Weighted clusters for the spin-1 bilinear-biquadratic model on a six-coordinated tetragonal net, J = (−0.4, −0.8, −1), b = 4

Spins 1 sit on an infinite six-coordinated tetragonal net. Its 3D cell has four sites (A1 to A4), and A3(−1,0,1) is A3 shifted by (−1,0,1) cells. Each cell's twelve bonds form three symmetry classes:
class 1, J₁ = −0.4: A1–A3(−1,0,1), A1–A3(−1,0,−1), A2–A4(0,1,1), A2–A4(0,1,−1) (making chains)
class 2, J₂ = −0.8: A1–A2, A1–A4, A2–A3, A3–A4 (making squares)
class 3, J₃ = −1: A1–A1(0,0,1), A2–A2(0,0,1), A3–A3(0,0,1), A4–A4(0,0,1) (making chains)
H = Σ J [Sᵢ·Sⱼ + b (Sᵢ·Sⱼ)²] counts each bond once, with b = 4 and ħ = 1. Bound the ground-state energy per site, e.

Bounds are rounded outwards (lower ones down, upper ones up), and a tiny safety margin can shift even round values. Unless stated otherwise, gaps and percentages come from the printed numbers.

Let c₁, c₂, c₃ be the means of ⟨S·S⟩ over each class and q₁, q₂, q₃ those of ⟨(S·S)²⟩ over each class. Then e = −0.4 c₁ − 0.8 c₂ − c₃ − 1.6 q₁ − 3.2 q₂ − 4q₃. One bond has S·S = −2, −1, 1 at total spin 0, 1, 2, with levels −5.6, −1.2, −2 in class 1; −11.2, −2.4, −4 in class 2; −14, −3, −5 in class 3. Term by term, e ≥ −5.6 − 11.2 − 14 = −30.8000.

Any state bounds e from above. These repeat a unit along the given cell vectors, perhaps with commuting or disjoint gates on top, so that interval arithmetic can evaluate them on the infinite lattice.
optimized unit | repeated by | e ≤
four unentangled spins | (1,0,0) (0,1,0) (0,0,1) | −17.6 + 10⁻⁶
two 10-site clusters | (1,0,0) (0,1,1) (0,0,5) | −18.4197
one 8-site cluster joined by four 2-site gates | (1,0,0) (0,1,0) (0,0,2) | −18.7187

For Anderson's cluster bound, spread one cell's total couplings, −1.6 for c₁, −3.2 for c₂, −4 for c₃, −6.4 for q₁, −12.8 for q₂ and −16 for q₃, over the matching terms in a cluster, to make an operator W. Averaged over its symmetry copies, ⟨W⟩ = 4e in the ground state, so e ≥ λ/4 for its lowest eigenvalue λ. The weights can be tuned, and other terms added with weights that cancel over equivalent places, since neither changes that average. These are four of 26 clusters tried with tuned weights, each the best trade-off of bound and simplicity in its size range, except III, picked as a weaker contrast:
I, A1 with its six neighbours: A1, A1(0,0,1), A1(0,0,−1), A3(−1,0,1), A3(−1,0,−1), A2, A4
II, A1 with its six neighbours and one further site: A1, A2, A4, A3, A1(0,0,1), A1(0,0,−1), A3(−1,0,1), A3(−1,0,−1)
III, a class-1 bond with six of its ten neighbours: A1, A3(−1,0,1), A1(0,0,1), A3(−1,0,0), A2, A4, A2(−1,0,1), A4(−1,0,1)
IV, A1 with its six neighbours and three further sites: A1, A1(0,0,1), A1(0,0,−1), A3(−1,0,0), A3(−1,0,1), A3(−1,0,−1), A2, A4, A1(0,0,2), A1(0,0,−2)

The table has certified lower bounds on e, with the number of free weights in brackets. The gap is from a row's best bound to the best trial state's energy, relative to 6.9854, that state's depth below the infinite-temperature energy −176/15.
cluster | sites | bonds by class | equal weights | tuned weights | added pair terms | added four-site terms | gap | seconds
I | 7 | 2+2+2 | −19.9868 | none free | −19.9862 (2) | none free | 18% | 0.2
II | 8 | 2+4+2 | −20.7561 | −19.9819 (2) | −19.8854 (6) | none free | 17% | 0.8
III | 8 | 2+4+2 | −21.5801 | −21.5300 (2) | none free | none free | 40% | 0.5
IV | 10 | 6+2+6 | −21.4159 | −19.8229 (8) | −19.6888 (16) | not run | 14% | 12
On IV, tuned weights close 59% of the gap from −21.4159 and added pair terms 5.0%. The 7 sites of I beat the 8 of III by 1.5438.

Number the sites of IV from 1 to 10. Each row's terms share its weight evenly.
for | terms | equal weight | mean in a ground state of that W | tuned weight
c₁ | 1–5, 1–6 | −8/15 | 0.029 | −2.1
c₁ | 2–4, 3–4 | −8/15 | −0.161 | −0.8
c₁ | 5–9, 6–10 | −8/15 | −0.316 | 1.3
c₂ | 1–7, 1–8 | −3.2 | −0.986 | −3.2
c₃ | 1–2, 1–3 | −4/3 | −0.117 | −3.7
c₃ | 2–9, 3–10 | −4/3 | −1.681 | −1.2
c₃ | 4–5, 4–6 | −4/3 | −1.029 | 0.9
q₁ | 1–5, 1–6 | −32/15 | 1.748 | −6.8
q₁ | 2–4, 3–4 | −32/15 | 1.742 | −1
q₁ | 5–9, 6–10 | −32/15 | 1.972 | 1.4
q₂ | 1–7, 1–8 | −12.8 | 2.896 | −12.8
q₃ | 1–2, 1–3 | −16/3 | 1.711 | −14.2
q₃ | 2–9, 3–10 | −16/3 | 3.664 | −2.4
q₃ | 4–5, 4–6 | −16/3 | 2.894 | 0.6
Equal weights let q₃ be 1.711 on 1–2 but 3.664 on the equivalent 2–9. Tuning gives these two terms the weights −7.1 and −1.2, and both means become 2.430 in a mixture of the tuned W's lowest states. For total Sᶻ = 0, 1, 2, 3, 4, W's lowest levels are −79.3135, −79.3135, −79.3030, −78.8619, −78.3732, and no other sector goes below the least of them. With these rounded weights, interval Cholesky factorization proves W ≥ −79.3136, so e ≥ −19.8284. The table's −19.8229 comes from a separate certificate, with the weights tuned to seven decimals.

That optimum still tells apart operators that the lattice makes equivalent. Added terms equalize the sets (a), (b) and (c) in turn, each the best of up to four tried, using five of the eight further free weights.
set | added terms | mean just before its turn | weight
(a) | (S·S)² on 1–9, 1–10 | 1.808 | −4
(a) | (S·S)² on 2–3 | 2.080 | 3.44
(a) | (S·S)² on 5–6 | 2.245 | 0.56
(b) | (S·S)² on 1–4 | 1.812 | −1
(b) | (S·S)² on 2–5, 3–6 | 2.141 | 1
(c) | S·S on 1–9, 1–10 | 0.070 | −2.3
(c) | S·S on 2–3 | 0.099 | 2.26
(c) | S·S on 5–6 | 0.078 | 0.04
The 14 earlier weights are now −1.29, 0.33, −0.64, −3.2, −7.35, 3.08, 0.27, −6.56, 0.25, −0.09, −12.8, −18.58, 2.17, 0.41. With this rounding, W ≥ −78.8063, so e ≥ −19.7016, a gain of 0.1268. With unrounded weights, the three steps bring 48.5%, 42.4% and 9.1% of the gain. The table's −19.6888 comes from a separate certificate, with all 16 free weights tuned to seven decimals.

The best lower bound is the table's entry for IV with added pair terms, whose certificate isn't printed. So −19.6888 ≤ e ≤ −18.7187, which is 1.1187 to 2.0888 below the unentangled state's −17.6. Diagonalizing 12 sites with periods (1,0,0) (0,1,0) (0,0,3) gives an uncertified −19.4100.
uncertified mean | optimum of cluster IV | best trial state | difference × coefficient in e
c₁ | −0.1653 | 0.0000 | −0.0661
c₂ | −0.3469 | −0.3350 | −0.0095
c₃ | −0.5503 | −0.4514 | −0.0989
q₁ | 2.0530 | 1.8394 | 0.3418
q₂ | 2.3140 | 2.2209 | 0.2979
q₃ | 2.4733 | 2.3470 | 0.5052
The last column adds up to 0.9704, which differs from cluster IV's gap of 0.9701 owing to rounding.

Retuning cluster II, without added terms, at other values of b gives these bounds, beside some of its uncertified means:
b | e ≥ | q₁ | q₂ | q₃
1 | −4.4001 | 1.79 | 1.79 | 1.79
2 | −9.5488 | 2.11 | 2.31 | 2.50
3 | −14.7589 | 2.06 | 2.32 | 2.54
5 | −25.2103 | 2.02 | 2.32 | 2.57
6 | −30.4415 | 2.01 | 2.32 | 2.58
8 | −40.9082 | 2.00 | 2.32 | 2.58
Used as a trial state at another b, the original ground state has energy e + (−0.4 q₁ − 0.8 q₂ − q₃)(b − 4), which can't be below that row's bound. Since e ≤ −18.7187, b = 8 gives 0.4 q₁ + 0.8 q₂ + q₃ ≤ (−40.9082 + 18.7187)/(−4) ≤ 5.548 and b = 1 gives 0.4 q₁ + 0.8 q₂ + q₃ ≥ (−4.4001 + 18.7187)/3 ≥ 4.772.